Closed-form bounds for a benzenoid C₃₄H₂₀ hydrocarbon of eight rings in the Hubbard model

The molecule is C₃₄H₂₀, with the SMILES c1ccc2cc3c(ccc4c5ccccc5c5cc6c(ccc7ccccc76)cc5c34)cc2c1. Its 34 carbons, numbered in that order, have one π orbital each, and the 41 bonds are 1–2–…–28, 29–30–31, 32–33–34, 1–34, 4–33, 6–31, 7–32, 10–31, 11–16, 17–30, 19–28, 20–29 and 23–28. The Hamiltonian is H = −t Σ hᵢⱼ + U Σ nᵢ↑nᵢ↓, where hᵢⱼ = Σσ (c†ᵢσ cⱼσ + h.c.) hops along a bond. Here t = 1 and U = 2, so energies are in units of t.

We bracket E₀, the lowest energy of this finite lattice model with 34 π electrons, from the bond graph and its spectrum. Working figures are rounded, while bounds come from interval arithmetic.

Bounds are rounded outwards (lower ones down, upper ones up), and working figures to the nearest. Gaps and percentages come from the printed bounds.

The graph is bipartite, with the 17 atoms 1, 3, 5, 7, 9, 11, 13, 15, 17, 19, 21, 23, 25, 27, 29, 31 and 33 on one sublattice and 17 on the other, so by Lieb's theorem the ground state has spin 0. Its adjacency matrix A has no zero eigenvalues, and the eigenvalues are ±x, where y = x² solves y¹⁷ − 41y¹⁶ + 758y¹⁵ − … − 2116 = 0. So x = 2.6110, 2.4139, 2.2933, 1.9819, 1.9469, 1.6074, 1.5420, 1.4555, 1.3351, 1.2640, 1.1568, 1.0678, 0.8825, 0.8428, 0.7140, 0.5455 and 0.3786. Dropping the repulsion gives E₀ ≥ −2Σx ≥ −48.078.

At half filling the repulsion equals Σ(nᵢ − 1)². Shared equally among each atom's bonds, it leaves 41 dimers, whose lowest states are singlets at w/2 − √(w²/4 + 4), with w the mean of 2/degree over the two ends.

degrees | bonds | w | energy ≥
2 and 2 | 11 | 1 | −1.5616
2 and 3 | 18 | 5/6 | −1.6263
3 and 3 | 12 | 2/3 | −1.6943

These add up to −66.7826, worse than dropping the repulsion. Give each atom all of its repulsion and half of each hop. Its d neighbours act as one orbital with hopping √d/2, so that star's lowest energy is 0.5 − √(0.25 + d). With 20 of degree 2 and 14 of degree 3, E₀ ≥ −20×1.0000 − 14×1.3028 = −38.2392.

Langer and Mattis's bound splits H − 17 by spin, into two copies of Tσ + 0.5Σsᵢ(nᵢσ − ½), where Tσ is one spin's hopping and sᵢ = 2nᵢ,−σ − 1 = ±1 is conserved. With s the diagonal matrix of those signs, each is at least −½tr√(A² + 0.25 − 0.5(As + sA)). Changing sign on one sublattice reverses only the last term, so by concavity it can be dropped:
E₀ ≥ 17 − tr√(A² + 0.25) ≈ 17 − 2(2.6584 + 2.4651 + 2.3472 + 2.0440 + 2.0101 + 1.6834 + 1.6210 + 1.5390 + 1.4257 + 1.3593 + 1.2602 + 1.1791 + 1.0143 + 0.9800 + 0.8717 + 0.7400 + 0.6272) = −34.6514, and the certified bound is E₀ ≥ −34.652.

From above, the free determinant has double occupancy 1/4 on each atom, so E₀ ≤ 17 − 2Σx ≤ −31.077.

The free determinant Φ can also be mixed with Σ(nᵢ↑ − ½)(nᵢ↓ − ½)Φ. Φ's bond orders pᵢⱼ = (sign A)ᵢⱼ run from 0.435 on 16–17 to 0.778 on 21–22. Before rounding, they have Σp⁴ = 5.677 over all pairs and Σp³ = 8.831 over bonds. By Wick's theorem the new state has norm² v = (34 + 2×5.677)/16 = 2.835, and lies (48.078 + 2×8.831)/(4v) = 5.797 above Φ. This two-state mixture has about −31.078 + 2.8985 − √(2.8985² + 4v), and gives E₀ ≤ −32.622.

With the two-state mixture, −34.652 ≤ E₀ ≤ −32.622, a gap of 6.2% of that state's binding energy from separate atoms. The ground state is also a trial state at any other U′, with energy E₀ + (U′ − 2)D, where D = Σ⟨nᵢ↑nᵢ↓⟩. Langer and Mattis's bound is −44.072 at U′ = 0.5 and −26.334 at U′ = 4, so (−26.334 + 32.622)/2 ≤ D ≤ (−32.622 + 44.072)/1.5. The mean double occupancy D/34 therefore lies between 0.092 and 0.225.